Order of two Bloch levels at k = (1, 0, 0) in a body-centred tetragonal lattice with space group I4/mmm

A particle in the infinite continuum has H = −∇² + V, with

V = −C₁ − 0.6 C₂
C₁ = cos x cos z + cos y cos z
C₂ = cos 2x + cos 2y

The coordinates are the phases bᵢ·r of the conventional cell's reciprocal basis, so ∇² = ∂x² + ∂y² + 1.5∂z², with energies in units of ħ²b₁²/2m. Reciprocal vectors G = (h, j, l) have integer entries with h + j + l even, and |G|² = h² + j² + 1.5l².

At Bloch vector k = (1, 0, 0), sector A is even under (x, y, z) → (−x, y, z), (−y, −x, z) and (x, −y, −z). Sector B is even under (x, −y, z) and (x, y, −z), and odd under (−x, y, z). Bound their lowest levels, E_A and E_B, and Δ = E_B − E_A.

Bounds are rounded outwards (lower ones down, upper ones up). Percentages, and bounds on Δ for this V, come from the printed numbers.

Term by term, V ≥ v = −(1×2 + 0.6×2) = −3.2.

Sector A has symmetrized waves of kinetic energy 1, 1.5, 3.5, …, of which seven are needed.

function | kinetic energy t | mean square
f₁ = cos x + cos y | 1 | 1
f₂ = cos z | 1.5 | 1/2
f₃ = cos x cos y cos z | 3.5 | 1/8
f₄ = cos 2x cos y + cos x cos 2y | 5 | 1/2
f₅ = cos 2x cos z + cos 2y cos z | 5.5 | 1/2
f₆ = cos x cos 2z + cos y cos 2z | 7 | 1/2
f₇ = cos 3x + cos 3y | 9 | 1

C₁f₁ = f₂ + 2 f₃ + (1/2) f₅
C₂f₁ = (1/2) f₁ + f₄ + (1/2) f₇
Vf₁ = −0.3 f₁ − f₂ − 2 f₃ − 0.6 f₄ − 0.5 f₅ − 0.3 f₇
C₁f₂ = (1/2) f₁ + (1/2) f₆
C₂f₂ = f₅
Vf₂ = −0.5 f₁ − 0.6 f₅ − 0.5 f₆

So f₁ has energy θ = 1 − 0.3 = 0.7, and squared couplings (after normalization) w₂ = 1²/2 = 0.5, w₃ = 2²/8 = 0.5, w₄ = 0.6²/2 = 0.18, w₅ = 0.5²/2 = 0.125 and w₇ = 0.3² = 0.09. Orthogonal to f₁ and f₂, H ≥ t + v ≥ 3.5 − 3.2 = 0.3. So E = −0.46 is a lower bound if the Schur complement of H − E on f₁ and f₂ is nonnegative. Each other function lowers that by at most the product of its couplings over t + v − E, which leaves [[a, b], [b, c]], with
a = 1.16 − 0.5/0.76 − 0.18/2.26 − 0.125/2.76 − 0.09/6.26 ≥ 0.362
c = 0.98 − 0.18/2.76 − 0.125/4.26 ≥ 0.885
|b| = |−0.5 − 0.15/2.76| ≤ 0.555
As a > 0 and ac ≥ b², E_A ≥ −0.46. From above, f₁ + u f₂ has energy (0.7 − u + 0.75 u²)/(1 + 0.5 u²), and u = 0.82 gives E_A ≤ 0.29.

Sector B starts at t = 1, 3.5, 5, …, of which eleven are needed.

function | t | mean square
g₁ = sin x | 1 | 1/2
g₂ = sin x cos y cos z | 3.5 | 1/8
g₃ = sin 2x cos y | 5 | 1/4
g₄ = sin x cos 2y | 5 | 1/4
g₅ = sin 2x cos z | 5.5 | 1/4
g₆ = sin x cos 2z | 7 | 1/4
g₇ = sin 3x | 9 | 1/2
g₈ = sin 2x cos y cos 2z | 11 | 1/8
g₉ = sin x cos 2y cos 2z | 11 | 1/8
g₁₀ = sin 3x cos y cos z | 11.5 | 1/8
g₁₁ = sin x cos 3y cos z | 11.5 | 1/8

C₁g₁ = g₂ + (1/2) g₅
C₂g₁ = −(1/2) g₁ + g₄ + (1/2) g₇
Vg₁ = 0.3 g₁ − g₂ − 0.6 g₄ − 0.5 g₅ − 0.3 g₇
C₁g₂ = (1/4) g₁ + (1/4) g₃ + (1/4) g₄ + (1/4) g₆ + (1/4) g₈ + (1/4) g₉
C₂g₂ = (1/2) g₁₀ + (1/2) g₁₁
Vg₂ = −0.25 g₁ − 0.25 g₃ − 0.25 g₄ − 0.25 g₆ − 0.25 g₈ − 0.25 g₉ − 0.3 g₁₀ − 0.3 g₁₁

Here θ = 1 + 0.3 = 1.3, and w₂ = 1²/4 = 0.25, w₄ = 0.6²/2 = 0.18, w₅ = 0.5²/2 = 0.125 and w₇ = 0.3² = 0.09. Keeping g₁ and g₂, with E = 0.82 below 5 − 3.2:
a = 0.48 − 0.18/0.98 − 0.125/1.48 − 0.09/4.98 ≥ 0.193
c = 0.67 − 0.0625/0.98 − 0.03125/2.98 − 0.03125/6.98 − 0.045/7.48 ≥ 0.585
|b| = |−0.25 − 0.075/0.98| ≤ 0.327
As a > 0 and ac ≥ b², E_B ≥ 0.82. From above, g₁ + u g₂ has energy (1.3 − 0.5 u + 0.875 u²)/(1 + 0.25 u²), and u = 0.43 gives E_B ≤ 1.20.

So far 0.53 ≤ Δ ≤ 1.66, which already puts A lower. Now let P project on a sector's n functions of least kinetic energy, listed above or not. Ritz's upper bound ignores the rest. Schur's lower bound keeps the couplings to them, but lowers V to −3.2 among them. Aronszajn's lowers W = V + 3.2 ≥ 0 to WP(PWP)⁻¹PW, and also bounds the second level, which Temple's inequality needs.

sector | n | Ritz (upper) | Schur | Aronszajn | Temple | (upper − best lower)/splitting | time
A | 1 | 0.70 | −1.92 | −1.74 | no bound | 223% | 7 ms
A | 3 | 0.15 | −0.16 | −0.11 | −0.45 | 24% | 6 ms
A | 7 | −0.0040 | −0.0135 | −0.0127 | −0.0457 | 0.79% | 6 ms
A | 17 | −0.011176 | −0.011218 | −0.011216 | −0.011597 | 0.0037% | 6 ms
A | 38 | −0.01121225 | −0.01121231 | −0.01121231 | −0.01121340 | 5.5×10⁻⁶% | 10 ms
B | 1 | 1.30 | 0.06 | 0.13 | no bound | 107% | 5 ms
B | 4 | 1.14 | 1.00 | 1.01 | 0.94 | 12% | 5 ms
B | 10 | 1.0867 | 1.0826 | 1.0828 | 1.0734 | 0.36% | 6 ms
B | 22 | 1.083780 | 1.083754 | 1.083754 | 1.083573 | 0.0024% | 7 ms
B | 49 | 1.08375771 | 1.08375764 | 1.08375764 | 1.08375678 | 6.4×10⁻⁶% | 11 ms

Hence 1.09496989 ≤ Δ ≤ 1.09497002, and A is lower. Among all the levels at this k (uncertified), E_A is band 1 and E_B is shared by bands 3 and 4.

First-order perturbation theory gives Δ = 0.6. Second order gives 0.7 − 0.5/0.5 − 0.5/2.5 − 0.18/4 − 0.125/4.5 − 0.09/8 ≈ −0.584 for A, which is provably too low, by about 52% of |Δ|. For B it gives 1.3 − 0.25/2.5 − 0.18/4 − 0.125/4.5 − 0.09/8 ≈ 1.116, which is provably too high, by about 2.9% of |Δ|.

By Hellmann–Feynman, ⟨C⟩ is a level's slope in that term's amplitude. The means in the converged states are uncertified, and the last column is proved.

term | mean in f₁ | in state A | in g₁ | in state B | Δ without the term
C₁ | 0 | 0.99 | 0 | 0.32 | [0.599, 0.600]
C₂ | 1/2 | 0.70 | −1/2 | −0.26 | [0.524, 0.525]